Exactly solvable pieces for the spin-1 Heisenberg model on the frustrated bilayer honeycomb lattice, J = (1, 1, 1)

Spins 1 sit on the infinite frustrated bilayer honeycomb lattice. Its 2D cell has four sites (A1 to A4), and A4(−1,0) is A4 shifted by (−1,0) cells. Each cell's 14 bonds form three symmetry classes:
class 1, J₁ = 1: A1–A4, A1–A4(−1,0), A1–A4(0,−1), A2–A3, A2–A3(1,0), A2–A3(0,1) (in a layer, making separate nets)
class 2, J₂ = 1: A1–A3, A2–A4 (rungs, making dimers)
class 3, J₃ = 1: A1–A2, A1–A2(−1,0), A1–A2(0,−1), A3–A4, A3–A4(−1,0), A3–A4(0,−1) (diagonals between the layers, making separate nets)
H = Σ J Sᵢ·Sⱼ counts each bond once, with ħ = 1. Bound the ground-state energy per site, e.

Decimal bounds are rounded outwards (lower ones down, upper ones up). Gaps and percentages come from the printed numbers.

Let cₖ be the mean of ⟨S·S⟩ over class k. The classes have 3/2, 1/2 and 3/2 bonds per site, so e = (3/2)c₁ + (1/2)c₂ + (3/2)c₃. An operator inequality on a small piece, averaged over its symmetry copies, constrains c₁, c₂ and c₃ in any state. Minimizing e under such constraints gives a lower bound. A piece's sites are numbered as listed, and a sum of spins shares its letter with its quantum number.

Single bonds allow −2 ≤ c₁, c₂, c₃ ≤ 1, so e ≥ −7, with the optimum c = (−2, −2, −2).

Stars.
(a) On the seven-arm star {A1, A2, A3, A4, A2(−1,0), A2(0,−1), A4(−1,0), A4(0,−1)}, K = S₂+…+S₈ and T = S₁+K give S₁·K = (1/2)T(T+1) − (1/2)K(K+1) − 1, with minimum −8 at (K, T) = (7, 6) (next −7 at (6, 5), then −6 at (5, 4)). Its bonds 1–4, 1–7, 1–8 (class 1), 1–3 (class 2) and 1–2, 1–5, 1–6 (class 3) give 3c₁ + c₂ + 3c₃ ≥ −8, which the last optimum's −14 violates.
By (a), e = (1/2)(3c₁ + c₂ + 3c₃) ≥ −4, now at c = (−4/3, −1, −1).

Simplices.
(b) On the tetrahedron {A1, A2, A3, A4}, T = S₁+S₂+S₃+S₄ gives S₁·S₂ + S₁·S₃ + S₁·S₄ + S₂·S₃ + S₂·S₄ + S₃·S₄ = (1/2)T(T+1) − 4, with minimum −4 at T = 0 (next −3 at 1, then −1 at 2). Its bonds 1–4, 2–3 (class 1), 1–3, 2–4 (class 2) and 1–2, 3–4 (class 3) give 2c₁ + 2c₂ + 2c₃ ≥ −4, which the last optimum's −20/3 violates.
The new optimum also rests on a piece of an earlier kind.
(c) On the six-arm star {A1, A2, A4, A2(−1,0), A2(0,−1), A4(−1,0), A4(0,−1)}, K = S₂+…+S₇ and T = S₁+K give S₁·K = (1/2)T(T+1) − (1/2)K(K+1) − 1, with minimum −7 at (K, T) = (6, 5) (next −6 at (5, 4), then −5 at (4, 3)). Its bonds 1–3, 1–6, 1–7 (class 1) and 1–2, 1–4, 1–5 (class 3) give 3c₁ + 3c₃ ≥ −7, which the last optimum's −7 just meets.
By (c) and (b), e = (1/3)(3c₁ + 3c₃) + (1/4)(2c₁ + 2c₂ + 2c₃) ≥ −7/3 − 1 = −10/3, now at c = (−4/3, 1/3, −1).

Complete multipartite pieces.
(d) On the square {A1, A2, A3, A4} (opposite corners first), K = S₁+S₂, L = S₃+S₄ and T = K+L give K·L = (1/2)T(T+1) − (1/2)L(L+1) − (1/2)K(K+1), with minimum −6 at (K, L, T) = (2, 2, 0) (next −5 at (2, 2, 1)). Its bonds 1–4, 2–3 (class 1) and 1–3, 2–4 (class 2) give 2c₁ + 2c₂ ≥ −6, which the last optimum's −2 satisfies.
They gain nothing, as c = (−4/3, 1/3, −1) still satisfies all 3 inequalities kept for these pieces. The others are 2c₂ + 2c₃ ≥ −6, from equal weights on the square {A1, A4, A2, A3} (opposite corners first); and 6c₁ + 6c₃ ≥ −14, from equal weights on the complete bipartite graph of 2 + 6 sites {A1, A3, A2, A4, A2(−1,0), A2(0,−1), A4(−1,0), A4(0,−1)}.

Pieces with weighted inner bonds.
(e) On the three-triangle windmill {A1, A2, A4, A2(−1,0), A4(−1,0), A2(0,−1), A4(0,−1)}, K = S₂+S₃, L = S₄+S₅, M = S₆+S₇, N = K+L+M and T = S₁+N give 2S₁·N + S₆·S₇ + S₄·S₅ + S₂·S₃ = T(T+1) − N(N+1) + (1/2)M(M+1) + (1/2)L(L+1) + (1/2)K(K+1) − 8, with minimum −11 at (K, L, M, N, T) = (1, 1, 1, 3, 2), (1, 1, 2, 4, 3), (1, 2, 2, 5, 4) and (2, 2, 2, 6, 5) (next −10), up to swapping like groups of sites. Its bonds 1–3, 1–5, 1–7 (class 1), 2–3, 4–5, 6–7 (class 2) and 1–2, 1–4, 1–6 (class 3), counted with their weights, give 6c₁ + 3c₂ + 6c₃ ≥ −11, which the last optimum's −13 violates.
By (c) and (e), e = (1/6)(3c₁ + 3c₃) + (1/6)(6c₁ + 3c₂ + 6c₃) ≥ −7/6 − 11/6 = −3, now at c = (−4/3, 1, −1).

Trial states give upper bounds.
Put A2 and A4 down and A1 and A3 up in every cell. Then 6 of 6, 0 of 2 and 6 of 6 bonds are antiparallel, so c = (−1, 1, −1) and e ≤ −5/2 = −2.5.
On each antiparallel bond, with i up and j down, now apply exp(−2iθ SˣᵢSʸⱼ), and write s = sin θ, u = cos θ. These gates commute, and a partner of spin S shortens a site's mean spin by u^(2S). Summing 2S over a site's partners gives m = 12. With g = uᵐ⁻¹, a gated bond's ⟨S·S⟩ is multiplied by gᵢgⱼ + s(gᵢ + gⱼ), and any other's by u^(2S) for each partner that its ends don't share:
  c₁ = −u²² − 2su¹¹
  c₂ = 1
  c₃ = −u²² − 2su¹¹
At s = 0.09, c ≈ (−1.08655, 1, −1.08655) and e ≤ −2.7596.

Each row keeps the pieces above it, except in the last column. Gaps run from the exact fractions above to the −2.7596 of the gated state, relative to its magnitude.
pieces added | inequalities kept for these pieces (the strongest for each left side) | e ≥ | gap | e ≥ from these and single bonds
single bonds | 6 | −7.0000 | 154% | −7.0000
stars | 17 | −4.0000 | 45% | −4.0000
simplices | 1 | −3.3334 | 21% | −4.0000
complete multipartite pieces | 3 | −3.3334 | 21% | −4.4167
pieces with weighted inner bonds | 146 | −3.0000 | 8.7% | −3.0000
The last column also rests on:
  for simplices, e = (−c₂) + (3/4)(2c₁ + 2c₂ + 2c₃) ≥ −1 − 3 = −4
  for complete multipartite pieces, e = (1/8)(2c₁ + 2c₂) + (1/8)(2c₂ + 2c₃) + (5/24)(6c₁ + 6c₃) ≥ −3/4 − 3/4 − 35/12 = −53/12
  for pieces with weighted inner bonds, e = (1/4)(−c₂) + (1/4)(6c₁ + 3c₂ + 6c₃) ≥ −1/4 − 11/4 = −3
Of the inequalities kept in all rows together, 160 aren't printed above, as no bound in the table needs them.

So −3.0000 ≤ e ≤ −2.7596. The gated state leaves slack 0.4807 in (c) and 0.9614 in (e). Multiplied by 1/6 and 1/6, that is 33% and 67% of the gap of 0.2404. With e ≤ −2.7596, single bonds and the lettered inequalities force c₁ ≤ 0.148; c₂ ≥ 0.038; c₃ ≤ 0.148.